¹⁹F in the p1/2–s1/2–d5/2 shell model with a Gaussian force, spin 5/2

¹⁹F is modelled as three protons and four neutrons outside an inert ¹²C core, in the finite basis of the orbits 0p1/2, 1s1/2 and 0d5/2 at ε = 0, 3.1 and 3.9 MeV. They interact only through the force v exp(−r₁₂²/b²), for oscillator orbitals of length b, with v = −36, −24, 12 and 60 MeV in triplet-even, singlet-even, triplet-odd and singlet-odd states. Bound E, the lowest of the 606 levels with spin I = 5/2 and either parity.

Bounds are rounded outwards (lower ones down, upper ones up). Gaps come from the printed numbers, and each set of other percentages is rounded to sum to 100%, counting any unlisted rest.

Diagonal elements of the interaction V, in MeV:
p1/2–p1/2, J = 0, 1: −0.86, −2.22
p1/2–s1/2, J = 0, 1: −3.46, −0.91 (T = 0) and 0.84, −0.21 (T = 1)
p1/2–d5/2, J = 2, 3: −2.51, −2.14 (T = 0) and 0.61, −0.91 (T = 1)
s1/2–s1/2, J = 0, 1: −1.95, −2.93
s1/2–d5/2, J = 2, 3: 0.56, −2.78 (T = 0) and −0.89, 0.56 (T = 1)
d5/2–d5/2, J = 0…5: −1.64, 0.65, −0.30, −0.67, −0.03, −2.82
Between J = 0 pairs in p1/2, s1/2, d5/2, V ≈ [−0.86, −0.31, −1.58; −0.31, −1.95, −0.64; −1.58, −0.64, −1.64].

Average over all determinants of protons (p1/2)² (s1/2)¹, neutrons (p1/2)² (s1/2)². Pair counts times means of the unrounded V, isospin 0 then 1, are 3·(−2.2239) + 3·(−0.8553) for p1/2–p1/2, 3·(−1.5467) + 9·0.0535 for p1/2–s1/2 and 1.5·(−2.9295) + 1.5·(−1.9530) for s1/2–s1/2. With Σε = 9.3, this centroid, taken without regard to spin, is −11.42.

H is the sum over 21 pairs of V + (ε₁ + ε₂)/6, whose lowest eigenvalues, with their (J, T), are at least −3.239 (1⁺, 0), −2.948 (0⁻, 0), −2.479 (0⁺, 1) and −1.998 (3⁺, 0). So E ≥ 21·(−3.239) ≥ −68.02. By Sasaki's bound one pair state holds at most (7 − 1)/2 = 3 pairs, so filling the multiplets gives E ≥ 9·(−3.239) + 3·(−2.948) + 9·(−2.479) ≥ −60.31.

Minimizing ⟨H⟩ over two-body density matrices that obey necessary conditions gives a lower bound. Coupled to good angular momentum, the matrix has 30 entries, with ⟨I²⟩ = 35/4 (which fixes the spin only on average) and ⟨T²⟩ ≥ 3/4. D, Q and G require ⟨O†O⟩ ≥ 0 for O = aa, a†a† and a†a, and T1 and T2 require ⟨O†O + OO†⟩ ≥ 0 for a†a†a† and a†a†a, in blocks labelled by the rank, parity and isospin of O. Where a row's optimum clearly violates a block not yet imposed, one is named.
conditions | blocks, largest size | E ≥ | gap | violated eigenvalue | time
D | 16, 3 | −48.68 | 1296% | G(1⁺, 0): −2.5 | 20 ms
DQ | 32, 3 | −48.28 | 1281% | G(1⁺, 0): −2.3 | 30 ms
DG | 36, 3 | −19.07 | 187% | Q(0⁻, 0): −0.065 | 30 ms
DQG | 52, 3 | −19.03 | 185% | T2(1/2⁺, 1/2): −0.18 | 40 ms
+T1 | 75, 8 | −18.86 | 179% | T2(3/2⁺, 1/2): −0.14 | 60 ms
+T2 | 102, 24 | −16.99 | 109% | – | 0.2 s
From above, diagonalization in the better parity sector (1,183 states, 80 ms) gives −14.09. So −16.99 ≤ E ≤ −14.09 MeV, with the lower bound from the +T2 row, whose own certificate isn't printed. Gaps to that upper bound are shares of 2.67 MeV, the trial state's gain below the centroid.

In the trial state, the DQG certificate's squares make up its gap of 4.94 MeV (G 80%, D 19%, Q 1%). Of its 20 G blocks, these matter most. Listed, from unrounded values, are the lowest eigenvalue at the DQ optimum, the MeV lost if the block is dropped, its squares' value in the trial state, and the main transitions in its leading square.
block | eigenvalue | loss | value | transitions
(1⁺, 1) | −0.70 | 1.6 | 1.45 | 41% d5/2→d5/2, 30% p1/2→p1/2, 29% s1/2→s1/2
(1⁺, 0) | −2.34 | 1.2 | 0.60 | 60% d5/2→d5/2, 39% p1/2→p1/2
(3⁻, 0) | −1.09 | 0.84 | 0.46 | 80% d5/2→p1/2, 20% p1/2→d5/2
(2⁻, 1) | −0.19 | 0.51 | 0.81 | 88% d5/2→p1/2, 12% p1/2→d5/2
(1⁻, 0) | −1.85 | 0.37 | 0.11 | 91% s1/2→p1/2, 9% p1/2→s1/2
(2⁻, 0) | −0.85 | 0.24 | 0.06 | 96% d5/2→p1/2
(0⁻, 1) | −0.64 | 0.14 | 0.15 | 80% s1/2→p1/2, 20% p1/2→s1/2
(3⁺, 0) | −0.66 | 0.13 | 0.27 | 50% d5/2→s1/2, 33% s1/2→d5/2, 17% d5/2→d5/2

The orbits' occupations (uncertified), and the number of pairs in the fullest J = 0 isotriplet:
optimum | p1/2 | s1/2 | d5/2 | pairs
DQ | 2.82 | 1.10 | 3.08 | 13.44
DQG | 2.98 | 1.24 | 2.77 | 2.66
+T1 | 3.04 | 1.17 | 2.79 | 2.72
+T2 | 3.48 | 1.45 | 2.07 | 2.73
diagonalization | 3.75 | 1.02 | 2.23 | 2.78

The lowest level of each of these spins, with the same H, has these two lower bounds and upper bound:
I | DQG | +T2 | E ≤
1/2 | −19.31 | −17.37 | −14.38
3/2 | −19.22 | −17.26 | −11.33
5/2 | −19.03 | −16.99 | −14.09
7/2 | −18.68 | −16.54 | −11.33
9/2 | −18.13 | −15.87 | −12.96
11/2 | −17.43 | −14.99 | −11.29
13/2 | −16.54 | −13.81 | −12.21
These figures can't order I = 3/2, 5/2, 7/2, 9/2 or 11/2 against I = 1/2. Above the I = 1/2 level, I = 13/2 lies at 0.57 to 5.16 MeV.